Bounds at every coupling for a Coulomb-plus-quadratic potential in two dimensions

A particle in two dimensions has H = −∇² + V with V = −4/r + gr² (ħ²/2m = 1). E₀ is its lowest energy with angular momentum ℓ = 2. Enclose E₀ for every g > 0 between two values of a single function.

Bounds are rounded outwards (lower ones down, upper ones up). Percentage gaps come from the rounded numbers as printed.

Writing ψ = r²e^(2iθ)f(r) makes f a radial function in 6 dimensions, with ∇²f = f″ + 5f′/r and weight r⁵.

With s = 1/⟨1/r⟩, the square ‖f′ + af‖² ≥ 0 at the best a puts the kinetic energy at or above 25/(4s²), and ⟨r²⟩ ≥ s². So E₀ ≥ ε(g), the minimum of Φ(s) = gs² − 4/s + 25/(4s²). Setting Φ′ = 0 gives
  g = 25/(4s⁴) − 2/s³ and ε = 25/(2s²) − 6/s
which is the global minimum, as Φ(t) − ε = (t − s)²[25/(4s²) + g(t² + 2st)]/t².

The state f = e^(−ar) with a = 5/(2s) saturates the first inequality, but has ⟨r²⟩ = 21/(2a²) = 42s²/25. So ε(g) ≤ E₀ ≤ ε(42g/25), and as g → ∞ the ratio of the bounds tends to (42/25)^(1/2) ≈ 1.30. At g = 1/10, 1 and 10, Φ is least near s = 2.118, 1.369 and 0.8237, and at 42/25 times those couplings near 1.939, 1.226 and 0.7307.

At three couplings, the last bounds on E₀ and their gap as a share of the kinetic energy are
g | lower | upper | numerical (uncertified) | kinetic energy (uncertified) | gap
1/10 | −0.047 | 0.232 | 0.179 | 1.58 | 18%
1 | 2.28 | 3.43 | 3.14 | 3.89 | 30%
10 | 11.1 | 15.3 | 14.1 | 10.9 | 39%